Weighted clusters for the spin-1 Heisenberg model on the bond-decorated NbO net

Spins 1 sit on the infinite NbO net with an extra site on every bond. Its 3D cell has nine sites (A1 to A3, B1 to B6), and B6(0,0,1) is B6 shifted by (0,0,1) cells. Each cell's twelve bonds are equivalent, with J = 1: A1–B1, A1–B2, A1–B3, A1–B6(0,0,1), A2–B1, A2–B3(1,1,0), A2–B4, A2–B5(0,1,1), A3–B2(1,0,0), A3–B4, A3–B5, A3–B6.
H = Σ J Sᵢ·Sⱼ counts each bond once, with ħ = 1. Bound the ground-state energy per site, e.

Bounds are rounded outwards (lower ones down, upper ones up). Unless stated otherwise, gaps and percentages come from the printed numbers.

Let c be the mean of ⟨S·S⟩ over the bonds. Then e = (4/3)c. Adding angular momenta shows 4c ≥ −5 on a four-arm star (A1, B1, B2, B3, B6(0,0,1)). Multiplying by 1/3 gives e ≥ −1.6667.

Any state bounds e from above. These repeat a unit along the given cell vectors, perhaps with commuting or disjoint gates on top, so that interval arithmetic can evaluate them on the infinite lattice.
optimized unit | repeated by | e ≤
nine unentangled spins | (1,0,0) (0,1,0) (0,0,1) | −1.3333
nine spins with 12 commuting gates exp(−iθSᶻSᶻ), one a bond, in local axes | (1,0,0) (0,1,0) (0,0,1) | −1.5732
one 10-site and one 8-site cluster | (1,1,0) (1,0,1) (0,1,1) | −1.5148
one 10-site and one 8-site cluster joined by five 3-site gates | (1,1,2) (1,0,0) (0,1,0) | −1.6087

For Anderson's cluster bound, spread one cell's total coupling, 12 for c, over the matching terms in a cluster, to make an operator W. Averaged over its symmetry copies, ⟨W⟩ = 9e in the ground state, so e ≥ λ/9 for its lowest eigenvalue λ. The weights can be tuned, and other terms added with weights that cancel over equivalent places, since neither changes that average. These are six of 27 clusters tried with tuned weights, each the best trade-off of bound and simplicity in its size range, except IV, picked as a weaker contrast:
I, A1 with three of its four neighbours: A1, B1, B2, B6(0,0,1)
II, A1 with its four neighbours: A1, B1, B2, B3, B6(0,0,1)
III, A1 with its four neighbours and one further site: A1, B1, B3, B2, B6(0,0,1), A2(−1,−1,0)
IV, B1 with its two neighbours and four further sites: B1, A1, A2, B3, B3(1,1,0), A1(1,1,0), A2(−1,−1,0)
V, B1 with its two neighbours and five further sites: B1, A1, A2, B3, B2, B6(0,0,1), B4, B5(0,1,1)
VI, B1 with its two neighbours and seven further sites: B1, A1, A2, B3, B2, B6(0,0,1), B3(1,1,0), B4, B5(0,1,1), A1(1,1,0)

The table has certified lower bounds on e, with the number of free weights in brackets. The gap is from a row's best bound to the best trial state's energy, relative to that energy's magnitude, 1.6087.
cluster | sites | bonds | equal weights | tuned weights | added pair terms | added four-site terms | gap | seconds
I | 4 | 3 | −1.7778 | −1.7778 (1) | −1.7778 (2) | none free | 11% | <0.1
II | 5 | 4 | −1.6667 | none free | none free | none free | 3.6% | <0.1
III | 6 | 5 | −1.7537 | −1.6667 (3) | −1.6667 (10) | −1.6667 (15) | 3.6% | 0.3
IV | 7 | 6 | −1.9188 | −1.8903 (2) | −1.8897 (8) | −1.8896 (14) | 17% | 0.5
V | 8 | 7 | −1.6961 | −1.6629 (4) | −1.6483 (18) | −1.6481 (41) | 2.4% | 7
VI | 10 | 9 | −1.7012 | −1.6498 (6) | −1.6290 (36) | not run | 1.3% | 32
On VI, tuned weights close 56% of the gap from −1.7012 and added pair terms 22%. The 6 sites of III beat the 7 of IV by 0.2229.

Number the sites of VI from 1 to 10. Each row's terms share its weight evenly.
for | terms | equal weight | mean in a ground state of that W | tuned weight
c | 1–2 | 4/3 | −1.155 | 1.8
c | 1–3 | 4/3 | −1.172 | 1.9
c | 2–4 | 4/3 | −1.266 | 1.3
c | 2–5, 2–6 | 8/3 | −1.266 | 2.7
c | 3–7 | 4/3 | −1.002 | 1.4
c | 3–8, 3–9 | 8/3 | −1.304 | 2.8
c | 7–10 | 4/3 | −1.750 | 0.1
Equal weights let c be −1.750 on 7–10 but −1.002 on the equivalent 3–7. Tuning gives these two terms the weights 0.10 and 1.4, and both means become −1.237 in a mixture of the tuned W's lowest states. For total Sᶻ = 2, 3, 4, 5, 6, W's lowest levels are −14.8483, −14.8483, −14.8483, −14.7561, −14.6339, and no other sector goes below the least of them. With these rounded weights, interval Cholesky factorization proves W ≥ −14.8484, so e ≥ −1.6499. The table's −1.6498 comes from a separate certificate, with the weights tuned to seven decimals.

That optimum still tells apart operators that the lattice makes equivalent. Added terms equalize the sets (a), (b) and (c) in turn, each the best of up to four tried, using seven of the 30 further free weights.
set | added terms | mean just before its turn | weight
(a) | S·S on 2–8, 2–9 | −0.797 | −0.34
(a) | S·S on 3–5, 3–6 | −0.792 | 0.63
(a) | S·S on 8–10, 9–10 | −1.146 | −0.29
(b) | S·S on 1–4 | 0.943 | 0.64
(b) | S·S on 1–7 | 0.954 | −1.93
(b) | S·S on 5–6 | 1.000 | 0.19
(b) | S·S on 8–9 | 1.000 | 1.1
(c) | S·S on 1–10 | −0.923 | −0.32
(c) | S·S on 2–7 | −0.905 | −0.35
(c) | S·S on 3–4 | −0.832 | 0.67
The seven earlier weights are now 0.71, 2.52, 0.19, 0.28, 2.67, 4.98, 0.65. With this rounding, W ≥ −14.6778, so e ≥ −1.6309, a gain of 0.019. With unrounded weights, the three steps bring 38%, 38% and 24% of the gain. The table's −1.6290 comes from a separate certificate, with all 36 free weights tuned to seven decimals.

The best lower bound is the table's entry for VI with added pair terms, whose certificate isn't printed. So −1.6290 ≤ e ≤ −1.6087, which is 0.2754 to 0.2957 below the unentangled state's −1.3333. Quantum Monte Carlo on 576 sites at temperature 1/20 gives an uncertified −1.6126 ± 0.0004, 81% of the way from the lower bound to the upper.